Frustrating spins 2 and 7/2 on a centred wheel with 5 spokes

Sites 1…5 have spin s = 2; site 6 has spin s = 7/2. H = Σ J Sᵢ·Sⱼ over 10 bonds:
J = 2 on 1–2, 2–3, 3–4, 4–5
J = 1 on 2–6, 4–6
J = x on 1–5, 1–6, 3–6, 5–6
As x rises from 0, bound the first point x* at which the ground state's total spin changes.

Bounds are rounded outwards (lower ones down, upper ones up), and the intercepts and slopes of the states' lines are rounded up. Percentages come from the printed bounds.

Write H = A + xB. For x ≤ 0, Lieb–Mattis applies to the sublattices {1,3,5,6} and {2,4}, of spins 3×2 + 7/2 = 19/2 and 2×2 = 4, so S = 11/2. Let E be the lowest energy with S = 11/2, and F that of the other 13 sectors. Certified diagonalization (0.1 s) gives, at x = 0:
S | multiplets | energy ≥ | slope ⟨B⟩ ≤
3/2 | 250 | −39.072 | −0.221
5/2 | 330 | −42.791 | 4.221
7/2 | 366 | −46.215 | 9.712
9/2 | 360 | −49.371 | 16.387
11/2 | 319 | −52.306 | 24.287
13/2 | 255 | −44.510 | 24.321
15/2 | 185 | −35.518 | 24.327
17/2 | 121 | −25.303 | 24.321
The 6 sectors left out have energy ≥ −35.040.

Split B into solvable pieces, with S(…) summing spins:
  0.5 S(1,5,6)² ≥ 0.5×(1/2)×(3/2) = 0.375
  S₃·S₆ ≥ −2×(7/2 + 1) = −9
Subtract the squares' s(s+1) terms, 1×6 + 0.5×15.75 = 13.875. So B ≥ 0.375 − 9 − 13.875 = −22.5. By Weyl, F ≥ −49.371 − 22.5x while E's state at x = 0 gives E ≤ −52.305 + 24.287x, so x* ≥ 2.934/46.787 ≥ 0.0627.

E and F are concave, so they lie above their chords and below their states' lines ⟨A⟩ + x⟨B⟩. The spin holds while one of E's lines is under F's chords, and has changed once one of F's lines is under E's chords. A coarse scan first finds the spin changed at x = 0.5, so start there.
x = 0.5: E ≥ −40.305 with line −52.097 + 23.586x, and F ≥ −41.564 (S = 7/2) with line −45.914 + 8.703x.
  −52.097 + 23.586x minus F's chord is −2.726 at 0 and 1.26 at 0.5, so x* ≥ 0.5×2.726/3.986 ≥ 0.341.
  S = 9/2's line from x = 0, −49.37 + 16.387x, minus E's chord is 2.936 at 0 and −0.8715 at 0.5, so x* ≤ 0.5×2.936/3.8075 ≤ 0.386.
x = 0.36: E ≥ −43.628 with line −52.221 + 23.873x, and F ≥ −43.562 (S = 9/2) with line −49.258 + 15.827x.
  [0, 0.36] is safe: at worst, at 0.36, −43.626 < −43.562.
  −52.221 + 23.873x minus F's chord is −0.06472 at 0.36 and 1.2795 at 0.5, so x* ≥ 0.36 + 0.14×0.06472/1.34422 ≥ 0.3667.
  −49.258 + 15.827x minus E's chord is 0.06772 at 0.36 and −1.0395 at 0.5, so x* ≤ 0.36 + 0.14×0.06772/1.10722 ≤ 0.3686.
x = 0.37: E ≥ −43.3893 with line −52.2157 + 23.8555x, and F ≥ −43.4032 (S = 9/2) with line −49.2507 + 15.8046x.
  −52.2157 + 23.8555x minus F's chord is −0.06572 at 0.36 and 0.014035 at 0.37, so x* ≥ 0.36 + 0.01×0.06572/0.079755 ≥ 0.3682.
  −49.2507 + 15.8046x minus E's chord is 0.066956 at 0.36 and −0.013698 at 0.37, so x* ≤ 0.36 + 0.01×0.066956/0.080654 ≤ 0.3684.

So 0.3682 ≤ x* ≤ 0.3684. The width is 0.054% of the lower end, and Weyl's bound reached 17% of that end. To first order in x, S = 9/2 would cross at (−49.371 + 52.306)/(24.287 − 16.387) ≈ 0.372. Classical spins start to cant near 0.348. Further diagonalization finds a ground state with S = 9/2 at x = 0.37; S = 7/2 at x = 0.5; S = 1/2 at x = 1; S = 3/2 at x = 1.5, 2, 3, 5 and 10.